A one-dimensional cluster A₃B₂ with contact forces

The real line holds three bosons A of mass 3 and two bosons B of mass 4. H = Σpᵢ²/2mᵢ + Σgᵢⱼδ(xᵢ − xⱼ) over ten pairs (ħ = 1), where g(AA) = 1, g(AB) = −3 and g(BB) = −3. Is A₃B₂ stable, and where is the bottom E of its spectrum?

Decimal bounds, including those on the margin of stability, are rounded outwards (lower ones down, upper ones up). Percentages come from the printed bounds.

A pair of reduced mass μ has the cusp exp(−κ|x|), with κ = −μg: κ(AA) = −1 × 3/2 = −3/2, κ(AB) = 3 × 12/7 = 36/7 and κ(BB) = 3 × 2 = 6. So AB is bound at −½ × 36/7 × 3 = −54/7 and B₂ is bound at −½ × 6 × 3 = −9.

Hall–Post: the internal kinetic energy is the sum of the pairs' relative ones with weights (mᵢ + mⱼ)/17, and each weight divides that pair's energy. Dropping the AA repulsion leaves E ≥ −6 × (54/7)/(7/17) − 9/(8/17) = −51561/392 ≥ −131.5332.

Barta: E is at least the least Hψ/ψ of any positive ψ. The product ψ of the ten cusps cancels every δ, and decays in each gap at the rate a = Σκ of the pairs spanning it. With vᵢ = −∂ᵢ ln ψ/mᵢ, the six orderings up to reflection have
ordering | a | v | Hψ/ψ = −Σ½mv² | probability, rounded to sum to 1
AAABB | 51/7, 123/7, 216/7, 150/7 | −17/7, −24/7, −31/7, 33/14, 75/14 | −867/98 − 864/49 − 2883/98 − 1089/98 − 5625/98 = −6096/49 | 0.0847
AABAB | 51/7, 123/7, 129/7, 150/7 | −17/7, −24/7, −3/14, −1, 75/14 | −867/98 − 864/49 − 9/98 − 3/2 − 5625/98 = −4188/49 | 0.1417
AABBA | 51/7, 123/7, 129/7, 51/7 | −17/7, −24/7, −3/14, 39/14, 17/7 | −867/98 − 864/49 − 9/98 − 1521/98 − 867/98 = −2496/49 | 0.4168
ABAAB | 51/7, 129/7, 129/7, 150/7 | −17/7, −39/14, 0, −1, 75/14 | −867/98 − 1521/98 − 3/2 − 5625/98 = −4080/49 | 0.1351
ABABA | 51/7, 129/7, 129/7, 51/7 | −17/7, −39/14, 0, 39/14, 17/7 | −867/98 − 1521/98 − 1521/98 − 867/98 = −2388/49 | 0.1987
BAAAB | 150/7, 129/7, 129/7, 150/7 | −75/14, 1, 0, −1, 75/14 | −5625/98 − 3/2 − 3/2 − 5625/98 = −5772/49 | 0.0230
The least value, in AAABB, proves E ≥ −6096/49 ≥ −124.4082. The probabilities go as 1/Πa, halved for ABABA and BAAAB with no separate mirror image, and averaging with their unrounded values gives E ≤ −67.5168.

The v need not be a gradient. Squaring ∂ᵢ + mᵢvᵢ proves E ≥ −max Σ½mv² whenever the separation speeds of two neighbours, before and after their exchange, add up to at least −2g: −2 for AA, 6 for AB and 6 for BB. The optimum rounds to this, with v reversed and negated in mirror images.
ordering | v | Σ½mv²
AAABB | −1.52, −2.52, −3.52, 1.34, 4.34 | 72.8392
AABAB | −2.41, −3.41, −0.71, 0.43, 4.77 | 72.94565
AABBA | −2.85, −3.85, −0.53, 2.47, 4.13 | 72.76645
ABAAB | −3.34, −2.52, 0.78, −0.22, 4.61 | 72.9236
ABABA | −3.85, −2.68, 0, 2.68, 3.85 | 73.1971
BAAAB | −4.18, 1, 0, −1, 4.18 | 72.8896
In AABBA, for instance, AA has 2 × (−1) = −2, AB has 3.32 + 2.68 = 6 with ABABA, BB has 2 × 3 = 6 and BA has 1.66 + 4.34 = 6 with AABAB. Hence E ≥ −73.1971.

For an upper bound, let the rate in a gap depend freely on the two groups that it separates: a = 9.4 for A–A₂B₂, 19.5 for B–A₃B, 18.8 for A₂–AB₂, 19.9 for AB–A₂B and 27.7 for B₂–A₃.
ordering | probability, rounded to sum to 1 | v | Σ½mv² | contacts Σga
AAABB | 0.1209 | −47/15, −47/15, −89/30, 2.05, 4.875 | 98.59 | 9.4 + 18.8 − 83.1 − 58.5 = −113.4
AABAB | 0.1682 | −47/15, −47/15, −0.275, 2/15, 4.875 | 77.16 | 9.4 − 56.4 − 59.7 − 58.5 = −165.2
AABBA | 0.3489 | −47/15, −47/15, −0.275, 2.625, 47/15 | 58.11 | 9.4 − 56.4 − 59.7 − 28.2 = −134.9
ABAAB | 0.1589 | −47/15, −2.625, 0, 2/15, 4.875 | 76.07 | −28.2 − 59.7 + 19.9 − 58.5 = −126.5
ABABA | 0.1648 | −47/15, −2.625, 0, 2.625, 47/15 | 57.02 | −28.2 − 59.7 − 59.7 − 28.2 = −175.8
BAAAB | 0.0383 | −4.875, −2/15, 0, 2/15, 4.875 | 95.12 | −58.5 + 19.9 + 19.9 − 58.5 = −77.2
The unrounded entries give E ≤ −70.2974, and sums of 3, 8 and 24 such functions, with identical particles told apart and then symmetrized, give −70.8762, −71.1137 and −71.2154 (4.8 s).

Against E ≤ −71.2154, relative gaps are 85% for Hall–Post, 75% for Barta and 2.4% for the unrounded v, whose bound is −72.9019 (20 ms). Dropping the AA repulsion lowers that to −85.971. Uncertified, the optimum's multipliers (and the trial state) give probability 0.292 (0.324) to AABBA, 0.190 (0.182) to AABAB and 0.165 (0.161) to ABAAB, the trial state's three likeliest orderings, while ⟨δ⟩ is 3.68 (4.11) for AA, 7.14 (7.03) for AB and 9.46 (9.31) for BB.

The same bound on the fragments gives thresholds of at least −54.0967 for A + A₂B₂, at least −32.5580 for A₂ + AB₂, at least −21.7977 for AB + A₂B, at least −19.1955 for B + A₃B and −9 for B₂ + A₃. So A₃B₂ is stable, by at least 17.1187, or about 24% of |E|.